Band minimum with Rashba spin–orbit coupling and a Zeeman term, in a centred rectangular lattice with plane group cm

A spin-½ particle in the infinite plane has H = p² + 1.5 p₁σy − 1.5 p₂σx + 0.6 σz + V, where p₁ and p₂ are the components of −i∇ along ∇x and across it (on the side of ∇y), and

V = −1.5 C₁ − 1.5 C₂ + 0.6 C₃
C₁ = cos x cos y
C₂ = cos x sin y
C₃ = cos 2y

The coordinates are the phases bᵢ·r of the conventional cell's reciprocal basis, so ∇² = ∂x² + 2∂y², with energies in units of ħ²b₁²/2m. Reciprocal vectors G = (h, j) have integer entries with h + j even, and |G|² = h² + 2j². Bound its least energy E₁ over all Bloch vectors. Γ is the point k = 0.

Bounds are rounded outwards (lower ones down, upper ones up), and squared distances are rounded up. Percentages come from the printed numbers.

Term by term V ≥ −(1.5×1 + 1.5×1 + 0.6×1) = −3.6, and subdividing the cell proves V ≥ v = −2.39. First bound E₀, the least energy of p² + V, whose eigenfunction is positive and so fully symmetric.

function | t = p² | mean square
f₁ = 1 | 0 | 1
f₂ = cos x cos y | 3 | 1/4
f₃ = cos x sin y | 3 | 1/4
f₄ = cos 2x | 4 | 1/2
f₅ = cos 2y | 8 | 1/2
f₆ = sin 2y | 8 | 1/2
f₇ = cos 2x cos 2y | 12 | 1/4
f₈ = cos 2x sin 2y | 12 | 1/4
f₉ = cos x cos 3y | 19 | 1/4

C₁f₁ = f₂
C₂f₁ = f₃
C₃f₁ = f₅
Vf₁ = −1.5 f₂ − 1.5 f₃ + 0.6 f₅
C₁f₂ = (1/4) f₁ + (1/4) f₄ + (1/4) f₅ + (1/4) f₇
C₂f₂ = (1/4) f₆ + (1/4) f₈
C₃f₂ = (1/2) f₂ + (1/2) f₉
Vf₂ = −0.375 f₁ + 0.3 f₂ − 0.375 f₄ − 0.375 f₅ − 0.375 f₆ − 0.375 f₇ − 0.375 f₈ + 0.3 f₉

Orthogonal to f₁ and f₂, p² + V ≥ t + v ≥ 3 − 2.39 = 0.61. So E = −0.624 is a lower bound if the Schur complement of p² + V − E on f₁ and f₂ is nonnegative. Each other function lowers that by at most the product of its couplings over t + v − E, which leaves [[a, b], [b, c]], with
a = 0.624 − 0.5625/1.234 − 0.18/6.234 ≥ 0.1392
c = 0.981 − 0.0703125/2.234 − 0.140625/6.234 − 0.0703125/10.234 − 0.0225/17.234 ≥ 0.9187
|b| = |−0.375 + 0.1125/6.234| ≤ 0.357
As a > 0 and ac ≥ b², E₀ ≥ −0.624. From above, f₁ + u f₂ has energy (−0.75 u + 0.825 u²)/(1 + 0.25 u²), and u = 0.43 gives E₀ ≤ −0.162. More functions give −0.3842 ≤ E₀ ≤ −0.3841.

Without V the least energy is min [p² − √(2.25 p² + 0.36)] = −0.7225, so E₁ ≥ −3.113. Multiplying the minimizing spinor plane wave by that eigenfunction gives E₁ ≤ E₀ − 0.7225 ≤ −1.106. Completing squares, H = (p₁ + 0.75σy)² + (p₂ − 0.75σx)² − 1.125 + 0.6σz + V. A gauge field, even a matrix one, can't bring the kinetic energy below that of the spinor's modulus, so this diamagnetic inequality gives E₁ ≥ E₀ − 1.125 − 0.6 ≥ −2.110. Or give a share s of p² to the spin terms and the rest to V, and add the two parts' least energies. These rows include the best of s = 0.1, 0.2, …, 0.9:

s | spin part ≥ | lattice part ≥ | E₁ ≥
0.4 | −1.471 | −0.604 | −2.075
0.6 | −1.034 | −0.821 | −1.855
0.8 | −0.832 | −1.204 | −2.036

V's symmetries, with the spin turned to match and time reversed for each reflection, leave 1/2 of the zone, a polygon with corners (1, 0), (−1, 0), (1, 1/4), (0, 3/4) and (−1, 1/4). Keep 86 spinor waves, and use H ≥ p² − 1.5 |p| − 2.99 on the rest, with |p| ≥ |G| − max |k|, in a Schur complement at energy 1.2, to get a lower matrix. Cut the domain into cells, and let μ be the lower matrix's least eigenvalue at k, which is at most the lowest band there. For any point c, μ − |k − c|² is concave in k, so its least value at the corners bounds the whole cell. With rounded entries, eight triangles give E₁ ≥ −1.764:

corners | μ there | c | squared distance to c | least difference
(0, 0), (−1, 0), (0, 1/8) | −1.269, −1.376, −1.281 | (−0.55, 0.06) | 0.310, 0.210, 0.311 | −1.592
(0, 1/8), (−1, 0), (−1, 1/4) | −1.281, −1.376, −1.382 | (−0.56, 0.13) | 0.314, 0.228, 0.223 | −1.605
(0, 1/8), (0, 3/4), (−1, 1/4) | −1.281, −1.382, −1.382 | (−0.48, 0.48) | 0.483, 0.377, 0.377 | −1.764
(1/2, 3/8), (0, 3/4), (0, 1/8) | −1.358, −1.382, −1.281 | (0.1, 0.48) | 0.183, 0.156, 0.263 | −1.544
(1/2, 3/8), (1, 1/4), (0, 3/4) | −1.358, −1.382, −1.382 | (0.5, 0.5) | 0.032, 0.375, 0.375 | −1.757
(1, 0), (0, 0), (0, 1/8) | −1.376, −1.269, −1.281 | (0.55, 0.06) | 0.210, 0.310, 0.311 | −1.592
(1, 0), (1/2, 3/8), (0, 1/8) | −1.376, −1.358, −1.281 | (0.55, 0.06) | 0.210, 0.201, 0.311 | −1.592
(1, 0), (1, 1/4), (1/2, 3/8) | −1.376, −1.382, −1.358 | (0.76, 0.18) | 0.123, 0.068, 0.144 | −1.502

Ritz's value at about (−0.893, 0.270), found by the bisection below, gives E₁ ≤ −1.382660. The slack is the distance to the best upper bound, as a share of E₀ − E₁ ≈ 0.999. Now bisect the worst cell repeatedly, each half keeping its parent's bound if that is better. Here the corner values and distances aren't rounded.

method | E₁ ≥ | slack | time
diamagnetic | −2.110 | 73% | –
sharing, s = 0.6 | −1.855 | 47% | –
three triangles | −2.410 | 103% | 27 ms
eight triangles | −1.758 | 38% | 79 ms
30 triangles | −1.450 | 6.7% | 0.3 s
120 triangles | −1.3870 | 0.43% | 1.6 s
500 triangles | −1.382666 | 0.00060% | 6.8 s

So −1.382666 ≤ E₁ ≤ −1.382660. At Γ the band is at least −1.269, so the minimum isn't there. The spin terms gain between 1.38 and 1.39 times what they do without V. At other couplings:

spin–orbit terms times | E₀ − E₁ | without V | a near-best k
0.5 | [0.649, 0.650] | 0.600 | (−0.01, 0)
1 | [0.998, 0.999] | 0.723 | (−0.89, 0.27)
1.5 | [1.828, 1.829] | 1.337 | (−0.97, 0)